Rydberg blockade on a 13-site fragment of the face-centred cubic lattice, at detuning Δ = −1

Among 13 atoms, the blockaded pairs are 1–2, 1–3, 1–5, 2–4, 2–6, 3–4, 3–7, 4–6, 4–7, 5–8, 8–9, 8–10, 9–11, 9–12, 10–11, 10–13, 11–12, 11–13. No such pair may be doubly excited. In units of half the Rabi frequency, H = −Σ σˣᵢ − Δk on the allowed configurations, where k counts excited atoms and Δ = −1. Bound the lowest energy E₀.

Bounds, including those on Hψ/ψ, ⟨k⟩ and the cliques' levels, are rounded outwards (lower ones down, upper ones up). Widths come from the printed bounds.

Keeping the blockade only inside the cliques {1,5}, {2,6}, {3,4,7}, {8}, {9,11,12}, {10,13} enlarges the space, which can only lower the energy. Each clique is then a superatom whose drive grows as √size, with lowest level −(−1 + √(1 + 4×3))/2 > −1.303, −(−1 + √(1 + 4×2))/2 = −1 and −(−1 + √(1 + 4×1))/2 > −0.619, so E₀ ≥ −2×1.303 − 3×1 − 0.619 = −6.225.

Off-diagonal elements are ≤ 0, so E₀ ≥ min Hψ/ψ for any ψ > 0 (Barta). The N(k) configurations with k excitations leave at most F(k) atoms free to be excited. Take ψ = 0.49ᵏ. Then Hψ/ψ (last column) is lowest for an excited set that leaves the most free:
k | N | such a set | its free atoms | F | −k/0.49 + k − 0.49F ≥
0 | 1 | {} | {1…13} | 13 | −6.37
1 | 13 | {5} | {2,3,4,6,7,9…13} | 10 | −5.95
2 | 60 | {6,7} | {1,5,8…13} | 8 | −6.01
3 | 119 | {1,6,7} | {8…13} | 6 | −6.07
4 | 101 | {1,6,7,8} | {11,12,13} | 3 | −5.64
5 | 30 | {1,6,7,8,12} | {13} | 1 | −5.7
6 | 1 | {1,6,7,8,12,13} | {} | 0 | −6.25
So this ψ gives E₀ ≥ −6.37. From above, ψ = 0.45ᵏ weights the rows by N×0.2025ᵏ, mostly k = 0 (13.8%), k = 1 (36.3%), k = 2 (33.9%), k = 3 (13.6%) and k = 4 (2.3%). The unrounded weights give ⟨k⟩ ≥ 1.549, so E₀ ≤ −(−1 + 2/0.45)⟨k⟩ ≤ −5.33.

Now let ψ be any function of k. Barta gives E₀ ≥ −6.01 if every ratio r(k) = ψ(k+1)/ψ(k) has F(k)r(k) ≤ 6.01 + k − k/r(k−1). Rounding each down:
  r(0) = 6.01/13 → 0.462
  r(1) = (6.01 + 1 − 1/0.462)/10 → 0.484
  r(2) = (6.01 + 2 − 2/0.484)/8 → 0.484
  r(3) = (6.01 + 3 − 3/0.484)/6 → 0.468
  r(4) = (6.01 + 4 − 4/0.468)/3 → 0.487
  r(5) = (6.01 + 5 − 5/0.487)/1 → 0.743
and finally 6.01 + 6 − 6/0.743 ≈ 3.9 ≥ 0. This is a tridiagonal eigenproblem with squared off-diagonals (k+1)F(k) = 13, 20, 24, 24, 15, 6. Rayleigh's upper bound replaces F(k) by its mean (k+1)N(k+1)/N(k), giving 13, 2²×60/13 ≈ 18.5, 3²×119/60 ≈ 17.9, 4²×101/119 ≈ 13.6, 5²×30/101 ≈ 7.43, 6²×1/30 ≈ 1.20.

Or each excited atom brings its own factor:
atoms | neighbours | factor | true occupation ≈
5 | 5: {1,8} | 0.45 | 0.15
6, 7, 12, 13 | 6: {2,4} | 0.48 | 0.16
1, 8 | 1: {2,3,5} | 0.56 | 0.10
2, 3, 9, 10 | 2: {1,4,6} | 0.46 | 0.10
4, 11 | 4: {2,3,6,7} | 0.31 | 0.06
Of the 325 configurations, none is worse than the first of these three:
  {1,4,8,11} excited, none free: 4 − 2/0.56 − 2/0.31 ≥ −6.024
  {4,11} excited, {1,5,8} free: 2 − 2/0.31 − 2×0.56 − 0.45 ≥ −6.022
  {4} excited, {1,5,8…13} free: 1 − 1/0.31 − 2×0.56 − 0.45 − 2×0.46 − 0.31 − 2×0.48 ≥ −5.986
So E₀ ≥ −6.024, against −6.37 with one factor.

Barta's and Rayleigh's bounds, each optimized separately, with parameters counted after symmetry and widths relative to the 5.3958 that driving provably gains:
  ψ(k), from the two tridiagonal eigenvalues (6 parameters): [−6.0030, −5.3481], 12%
  a factor per excited atom (5 parameters): [−5.9435, −5.3897], 10%
  × a function of k (10 parameters): [−5.7182, −5.3913], 6.1%
  × a factor per free atom (14 parameters): [−5.4265, −5.3957], 0.57%
  × second-neighbour pair factors (18 parameters): [−5.4094, −5.3958], 0.25%
  eigenvector (all 325 configurations): [−5.3959, −5.3958]

Elsewhere ψ(k) gives [−2.83, −2.72] at Δ = −4, [−8.31, −7.12] at Δ = 0, [−15.46, −13.45] at Δ = 2 and [−120.31, −120.06] at Δ = 20. For large Δ the ends approach −6Δ − 6/Δ and −6Δ − 1.20/Δ.